A sum of squares for spinless fermions on a star with five arms

The c are fermion operators, and n = c†c. There are N particles. Enclose the lowest eigenvalue E₀ of
  (a) H = n₁n₂ + n₁n₃ + n₁n₄ + n₁n₅ + n₁n₆ − (3c†₁c₂ + 3c†₁c₃ + 3c†₁c₄ + 3c†₁c₅ + 3c†₁c₆ + h.c.); N = 3
  (b) H = 2n₁n₂ + 2n₁n₃ + 2n₁n₄ + 2n₁n₅ + 2n₁n₆ − (c†₁c₂ + c†₁c₃ + c†₁c₄ + c†₁c₅ + c†₁c₆ + h.c.); N = 2

Bounds are rounded outwards (lower ones down, upper ones up). Unless stated otherwise, percentages come from the rounded numbers as printed.

(a) The aim is to write the energy as a constant plus squares A†A, whose means cannot be negative. H is unchanged by complex conjugation and the site permutations (2 3 4 5 6) and (2 3). Average the ground state over the group that these generate, and write ≃ between operators that then have equal means. Then H ≃ −30c†₁c₂ + 5n₁n₂. Take
  A₁ = 8c₁ − 3c₂ − 3c₃ − 4c₄ − 4c₅ − 4c₆ + 3n₂c₁
    A₁†A₁ = 64n₁ + 9n₂ + 9n₃ + 16n₄ + 16n₅ + 16n₆ + 57n₁n₂ − (24c†₁c₂ + 24c†₁c₃ + 32c†₁c₄ + 32c†₁c₅ + 32c†₁c₆ − 9c†₂c₃ − 12c†₂c₄ − 12c†₂c₅ − 12c†₂c₆ − 12c†₃c₄ − 12c†₃c₅ − 12c†₃c₆ − 16c†₄c₅ − 16c†₄c₆ − 16c†₅c₆ + 9n₂c†₁c₃ + 12n₂c†₁c₄ + 12n₂c†₁c₅ + 12n₂c†₁c₆ + h.c.) ≃ 64n₁ + 66n₂ − 288c†₁c₂ + 258c†₂c₃ + 57n₁n₂ − 90n₂c†₁c₃
  A₂ = 9c†₁ + 4c†₂ + 4c†₃ + 3c†₄ + 3c†₅ + 4c†₆ − 3n₅c†₁
    A₂†A₂ = 147 − 81n₁ − 16n₂ − 16n₃ − 9n₄ − 54n₅ − 16n₆ + 45n₁n₅ − (36c†₁c₂ + 36c†₁c₃ + 27c†₁c₄ + 18c†₁c₅ + 36c†₁c₆ + 16c†₂c₃ + 12c†₂c₄ + 12c†₂c₅ + 16c†₂c₆ + 12c†₃c₄ + 12c†₃c₅ + 16c†₃c₆ + 9c†₄c₅ + 12c†₄c₆ + 12c†₅c₆ − 12n₅c†₁c₂ − 12n₅c†₁c₃ − 9n₅c†₁c₄ − 12n₅c†₁c₆ + h.c.) ≃ 147 − 81n₁ − 111n₂ − 306c†₁c₂ − 258c†₂c₃ + 45n₁n₂ + 90n₂c†₁c₃
  (Σn − 3) ≃ −3 + n₁ + 5n₂, whose mean is 0
Let W = A₁†A₁ + A₂†A₂ + 9(Σn − 3), and compare it with the energy term by term:
operator | coefficient in W | in 20H
c†₁c₂ | −288 − 306 = −594 | −600
n₁n₂ | 57 + 45 = 102 | 100
n₁ | 64 − 81 + 9 = −8 | 0
n₂ | 66 − 111 + 9·5 = 0 | 0
c†₂c₃ | 258 − 258 = 0 | 0
n₂c†₁c₃ | −90 + 90 = 0 | 0
1 | 147 + 9·(−3) = 120 | 0
So 20H ≃ W − 120 + 8n₁ − 6c†₁c₂ − 2n₁n₂. As ⟨W⟩ ≥ 0 and products of n's have means in [0, 1] and the other terms in [−½, ½], E₀ ≥ (−120 − 3 − 2)/20 = −25/4 = −6.25.

For an upper bound, take the state (unnormalized; a ket lists its sites' occupations, and its own creation operators stand in the order of those sites):
  4|111000⟩ − 2|110100⟩ − |110010⟩ − |110001⟩ + 2|101100⟩ + |101010⟩ + |101001⟩ + 4|011100⟩ + 3|011010⟩ + 3|011001⟩ − |010110⟩ − |010101⟩ on sites 1, 2, 3, 4, 5 and 6, with ⟨c†₁c₂⟩ = ⟨c†₁c₃⟩ = ⟨c†₁c₄⟩ = ⟨c†₁c₅⟩ = ⟨c†₁c₆⟩ = 7/32, ⟨n₁n₂⟩ = ⟨n₁n₃⟩ = 11/32, ⟨n₁n₄⟩ = 1/8, ⟨n₁n₅⟩ = ⟨n₁n₆⟩ = 1/32
This gives −30·(7/32) = −105/16 from the hopping and 2·(11/32) + 1/8 + 2·(1/32) = 7/8 from the interaction. So ⟨H⟩ = −91/16 = −5.6875.

Hence −6.25 ≤ E₀ ≤ −5.6875, a gap of 8.6% of the energy that the trial state gains by hopping (6.563). Numerically (uncertified) E₀ ≈ −5.7823, so the lower bound has 83% of the slack. Of the unrounded lower bound's slack in the ground state, in shares rounded to add up, the squares in turn hold 12%, 16%, and the leftover terms 72%.

(b) Average as before. Then H ≃ −10c†₁c₂ + 10n₁n₂. Take
  A₁ = 3c₁ − 2c₂ − c₄ − 2c₅ − c₆ − 4n₁c₃ + 8n₃c₁
    A₁†A₁ = 9n₁ + 4n₂ + n₄ + 4n₅ + n₆ + 128n₁n₃ − (6c†₁c₂ + 3c†₁c₄ + 6c†₁c₅ + 3c†₁c₆ − 2c†₂c₄ − 4c†₂c₅ − 2c†₂c₆ − 2c†₄c₅ − c†₄c₆ − 2c†₅c₆ − 8n₁c†₂c₃ − 4n₁c†₃c₄ − 8n₁c†₃c₅ − 4n₁c†₃c₆ + 16n₃c†₁c₂ + 8n₃c†₁c₄ + 16n₃c†₁c₅ + 8n₃c†₁c₆ + h.c.) ≃ 9n₁ + 10n₂ − 36c†₁c₂ + 26c†₂c₃ + 128n₁n₂ + 48n₁c†₂c₃ − 96n₂c†₁c₃
  A₂ = 8c†₁ + 2c†₂ + 2c†₃ + c†₄ + c†₅ + 2c†₆ + n₁c†₂ + 2n₁c†₃ + 2n₁c†₄ − n₁c†₅ + 2n₁c†₆ − 7n₅c†₁
    A₂†A₂ = 78 − 28n₁ − 4n₂ − 4n₃ − n₄ − 64n₅ − 4n₆ − 5n₁n₂ − 12n₁n₃ − 8n₁n₄ + 64n₁n₅ − 12n₁n₆ − (24c†₁c₂ + 32c†₁c₃ + 24c†₁c₄ + 32c†₁c₆ + 4c†₂c₃ + 2c†₂c₄ + 2c†₂c₅ + 4c†₂c₆ + 2c†₃c₄ + 2c†₃c₅ + 4c†₃c₆ + c†₄c₅ + 2c†₄c₆ + 2c†₅c₆ + 8n₁c†₂c₃ + 7n₁c†₂c₄ − 2n₁c†₂c₅ + 8n₁c†₂c₆ + 10n₁c†₃c₄ − 2n₁c†₃c₅ + 12n₁c†₃c₆ − n₁c†₄c₅ + 10n₁c†₄c₆ − 2n₁c†₅c₆ − 21n₅c†₁c₂ − 28n₅c†₁c₃ − 21n₅c†₁c₄ − 28n₅c†₁c₆ + h.c.) ≃ 78 − 28n₁ − 77n₂ − 224c†₁c₂ − 50c†₂c₃ + 27n₁n₂ − 96n₁c†₂c₃ + 196n₂c†₁c₃
  (Σn − 2) ≃ −2 + n₁ + 5n₂, whose mean is 0
Let W = 2A₁†A₁ + A₂†A₂ + 11(Σn − 2):
operator | in W | in 30H
c†₁c₂ | 2·(−36) − 224 = −296 | −300
n₁n₂ | 2·128 + 27 = 283 | 300
n₁ | 2·9 − 28 + 11 = 1 | 0
n₂ | 2·10 − 77 + 11·5 = −2 | 0
c†₂c₃ | 2·26 − 50 = 2 | 0
n₂c†₁c₃ | 2·(−96) + 196 = 4 | 0
n₁c†₂c₃ | 2·48 − 96 = 0 | 0
1 | 78 + 11·(−2) = 56 | 0
So 30H ≃ W − 56 − n₁ + 2n₂ − 4c†₁c₂ − 2c†₂c₃ + 17n₁n₂ − 4n₂c†₁c₃. Thus E₀ ≥ (−56 − 1 − 2 − 1 − 2)/30 = −31/15 ≥ −2.0667.

For an upper bound, take the state:
  5|110000⟩ − 2|101000⟩ − |100100⟩ − |100010⟩ − |100001⟩ − 5|011000⟩ − 4|010100⟩ − 4|010010⟩ − 4|010001⟩ + |001100⟩ + |001010⟩ + |001001⟩ on sites 1, 2, 3, 4, 5 and 6, with ⟨c†₁c₂⟩ = ⟨c†₁c₃⟩ = ⟨c†₁c₄⟩ = ⟨c†₁c₅⟩ = ⟨c†₁c₆⟩ = 11/54, ⟨n₁n₂⟩ = 25/108, ⟨n₁n₃⟩ = 1/27, ⟨n₁n₄⟩ = ⟨n₁n₅⟩ = ⟨n₁n₆⟩ = 1/108
This gives −10·(11/54) = −55/27 from the hopping and 2·(25/108) + 2·(1/27) + 6·(1/108) = 16/27 from the interaction. So ⟨H⟩ = −13/9 ≤ −1.4444.

Hence −2.0667 ≤ E₀ ≤ −1.4444, a gap of 31% of the energy that the trial state gains by hopping (2.037). Numerically E₀ ≈ −1.4495, so the lower bound has over 99% of the slack. The squares hold 33%, 34%, and the leftover terms 33%.